Band bottom of a tetragonal array of antidots with space group P4̄2m

A particle in the infinite continuum has H = −∇²/(4π²) + V. The cell is spanned by perpendicular vectors of lengths 1, 1 and 0.8. With centres in fractional coordinates, V = 20 in balls of radius 0.12 centred at (0.2, 0.2, 0.8), (0.2, 0.8, 0.2), (0.8, 0.2, 0.2) and (0.8, 0.8, 0.8); V = 10 in balls of radius 0.09 centred at (1/4, 1/4, 1/4), (1/4, 3/4, 3/4), (3/4, 1/4, 3/4) and (3/4, 3/4, 1/4); and V = 0 elsewhere. Bound its least energy E₀.

Bounds are rounded outwards (lower ones down, upper ones up), and each term in a sum's upper bound is rounded up. Percentage widths come from the printed numbers.

The balls fill f = 4×(4π/3)×0.12³/0.8 ≈ 0.03619 and 4×(4π/3)×0.09³/0.8 ≈ 0.01527 of the cell. So ⟨V⟩ ≈ 0.8765, its variance is σ² ≈ 15.235, and 0 ≤ E₀ ≤ 0.877. Wave vectors are listed in the reciprocal basis, so exp(2πi G·r) is periodic for integers G = (h, j, l), and |G|² = h² + j² + 1.5625l². The ground state is periodic, and every wave but the constant has kinetic energy t = |G|² ≥ 1. Temple's bound is ⟨V⟩ − σ²/(1 − ⟨V⟩) ≥ −123, no better than min V. Capping all those t at 1 lowers H to 1 + V minus the projector on the constant. So E is a lower bound if 1 + V − E is positive, with harmonic mean at least 1. At E = 0.048 that mean is 1/(0.03619/20.952 + 0.01527/10.952 + 0.94854/0.952) ≈ 1.0005.

The Fourier coefficients are V(G) = Σ V f F S, where F = 3(sin x − x cos x)/x³ at x = 2π|G| × radius, and S is the mean of exp(−2πi G·r) over the centres. Let w sum |V(G)|² over a set of equivalent G, so that by Parseval the w total σ². Off the constant, H ≥ t, so by the Schur complement any E below 1 with Σ w/(t − E) ≤ ⟨V⟩ − E is a lower bound. Try E = −1.364, with F and w calculated from unrounded values:

G | count | t | x | F | S | w | w/(t + 1.364) ≤
(1, 0, 0) | 4 | 1 | 0.75, 0.57 | 0.944, 0.968 | 0.309, 0 | 0.1784 | 0.0755
(0, 0, 1) | 2 | 1.5625 | 0.94, 0.71 | 0.914, 0.951 | 0.309, 0 | 0.08358 | 0.0286
(1, 1, 0) | 4 | 2 | 1.07, 0.80 | 0.891, 0.937 | 0.095, 0 | 0.0152 | 0.0046
(1, 0, 1) | 8 | 2.5625 | 1.21, 0.91 | 0.862, 0.920 | 0.095, 0 | 0.02838 | 0.0073
(1, 1, 1) | 8 | 3.5625 | 1.42, 1.07 | 0.812, 0.891 | 0.030 − 0.860i, i | 1.0938 | 0.2221
(2, 0, 0) | 4 | 4 | 1.51, 1.13 | 0.790, 0.878 | −0.809, −1 | 1.4248 | 0.2657
(2, 1, 0) | 8 | 5 | 1.69, 1.26 | 0.743, 0.849 | −0.25, 0 | 0.1447 | 0.0228
(2, 0, 1) | 8 | 5.5625 | 1.78, 1.33 | 0.717, 0.833 | −0.25, 0 | 0.1348 | 0.0195

The remaining 12.1313, or 80% of σ², has t ≥ 6.25 and adds at most 1.5933. The total, 2.2394, is under ⟨V⟩ − E ≥ 2.2405, so E₀ ≥ −1.364, which is worse than 0.048, and even than min V.

Now keep all waves below t = Λ, and write [g] for a function's matrix in them. Schur's bound subtracts ([V²] − [V]²)/(Λ − E) from [V]. Capping the kinetic energy at Λ replaces [V] by [1/(Λ + V − E)]⁻¹ − Λ + E, since a positive g is at least [1/g]⁻¹. Either way, E is a lower bound if t plus that matrix has no eigenvalue below E.

waves | Λ | Ritz (upper) | Schur | capped | width/(⟨V⟩ − E₀) | time
1 | 1 | 0.88 | −2.97 | 0.04 | 149% | 4 ms
19 | 3.56 | 0.62 | −3.12 | 0.14 | 85% | 7 ms
47 | 6.25 | 0.43 | −1.88 | 0.20 | 41% | 14 ms
153 | 13 | 0.333 | 0.192 | 0.264 | 12% | 85 ms
395 | 24.25 | 0.316 | 0.269 | 0.285 | 5.5% | 0.8 s
1011 | 45 | 0.312 | 0.292 | 0.296 | 2.8% | 11 s

So 0.296 ≤ E₀ ≤ 0.312. The table's percentages take ⟨V⟩ − E₀ as 0.5645. From 153 waves on, the width falls about as Λ^−1.2. The Ritz state has kinetic energy 0.18, and 0.35% and 0.57% of its weight in the two sets of balls, which fill 3.6% and 1.5%.

Second-order perturbation theory has Σw/t ≈ 0.17840 + 0.05349 + 0.00760 + 0.01108 + 0.30703 + 0.35620 + 0.02894 + 0.02423, plus at most 1.9411. Its energy, in [−2.032, −0.090], is provably too low.

At other strengths:

V scaled by | ⟨V⟩ | capped, one wave | E₀ from 395 waves
−1 | −0.877 | −19.039 | [−10.9, −9.4]
0.25 | 0.219 | 0.041 | [0.1421, 0.1473]
1 | 0.877 | 0.048 | [0.285, 0.316]
4 | 3.506 | 0.050 | [0.395, 0.495]